Eight spins with all-to-all anisotropic exchange: bounds from sums of squares

Eight spins ½ in a fully symmetric state have antiferromagnetic couplings along x and antiferromagnetic ones along y, in a field (0, 0, 12). On the 9 states of S = 4, with [S_x, S_y] = iS_z,
H = S_x² + 2 S_y² − 12 S_z.
Bound the lowest eigenvalue E.

Bounds are rounded outwards (lower ones down, upper ones up). Gaps and percentages come from the printed numbers, unless stated otherwise.

A coherent state along the unit vector n has ⟨S_x²⟩ = 14 n_x² + 2, so ⟨H⟩ = 14 n_x² + 28 n_y² − 48 n_z + 6. At n = (0, 0, 1), E ≤ −42.000. At the unrounded minimum the curvatures of ⟨H⟩/S are 19.00 and 26.00, so harmonic fluctuations would lower its −42.0000 by (√26.00 − √19.00)²/4, to −42.1369 (uncertified). With m the projection on the unrounded best n, the states m = 3 and 2 lie 22.5 and 42.0 above m = 4, and |⟨4|H|2⟩| ≈ 2.65. Mixing m ≥ 2 gives E ≤ −42.1660 and m ≥ 0 gives E ≤ −42.1672.

Berezin–Lieb. H is an integral over coherent-state projectors, which resolve the identity, of a function found by S_x → 5 n_x and S_x² → 5·5.5 n_x² − 2.5. So E is at least that function's minimum on the sphere. The function is 27.5 n_x² + 55 n_y² − 60 n_z − 7.5. Adding 29.975 (n² − 1) and completing squares, E ≥ −7.5 − 29.975 − 30²/29.975 ≥ −67.501.

Real squares. Adding 1.34 times the Casimir S_x² + S_y² + S_z² = 20 gives H + 26.8 = 2.34 S_x² + 3.34 S_y² + 1.34 S_z² − 12 S_z. Completing each square, E ≥ −26.8 − 6²/1.34 ≥ −53.666. Equality would need the sharp values S_x = 0, S_y = 0 and S_z ≈ 4.48, against ΔS_x ΔS_y ≥ |⟨S_z⟩|/2 ≈ 2.24.

Complex squares are positive too, and bring in the commutators:
A = 2.1739 S_x + 2.6267 iS_y, A†A = 4.72584121 S_x² + 6.89955289 S_y² − 5.71018313 S_z,
B = 1.1739 S_z − 4.68665, B†B = 1.37804121 S_z² − 11.00331687 S_z + 21.9646882225.
With 1.1739 times the Casimir,
H + 23.478 = 2.1739 S_x² + 3.1739 S_y² + 1.1739 S_z² − 12 S_z = A†A/2.1739 + B†B/1.1739 + r S_y² − 4.68665²/1.1739,
where r = 3.1739 − 2.6267²/2.1739 ≈ 8.7×10⁻⁵ > 0. So E ≥ −23.478 − 4.68665²/1.1739 ≥ −42.189.

Diagonalization gives E ≤ −42.167246, which is about 0.167 below the best coherent state's −42.0000. Gaps are shares of that 0.167. The ground state's unrounded moments give ⟨A†A/2.1739⟩ ≈ 0.0025, ⟨B†B/1.1739⟩ ≈ 0.019 and ⟨r S_y²⟩ ≈ 0.00015. The harmonic estimate is too high by 18%. The best sums of squares of polynomials of degree d in the spin give these bounds, beside the (uncertified) moments of their dual solutions. Each row has its own certificate, which isn't printed, so d = 1 can beat the rounded squares above.
d | operators | E ≥ | gap | ⟨S_x²⟩ | ⟨S_y²⟩ | ⟨S_z²⟩ | ⟨S_z⟩ | time
1 | 4 | −42.188725 | 13% | 2.41 | 1.65 | 15.94 | 3.99 | 20 ms
2 | 9 | −42.167247 | 0.00060% | 2.36 | 1.69 | 15.95 | 3.99 | 50 ms
exact | – | −42.167247 | – | 2.36 | 1.69 | 15.95 | 3.99 | –

For other spins, with the linear terms multiplied by S/4, the energy, that scale and each method's gap are below. The row S = 4 uses the figures above, and the others unrounded ones.
S | E ≤ | scale | Berezin–Lieb | real squares | d = 1 | d = 2
2 | −9.083 | 0.0832 | 16119% | 6744% | 26% | 0.019%
4 | −42.167 | 0.167 | 15170% | 6885% | 13% | 0.00060%
8 | −180.335 | 0.335 | 14671% | 6956% | 6.4% | ≤0.01%
16 | −744.670 | 0.671 | 14434% | 7002% | 3.2% | ≤0.01%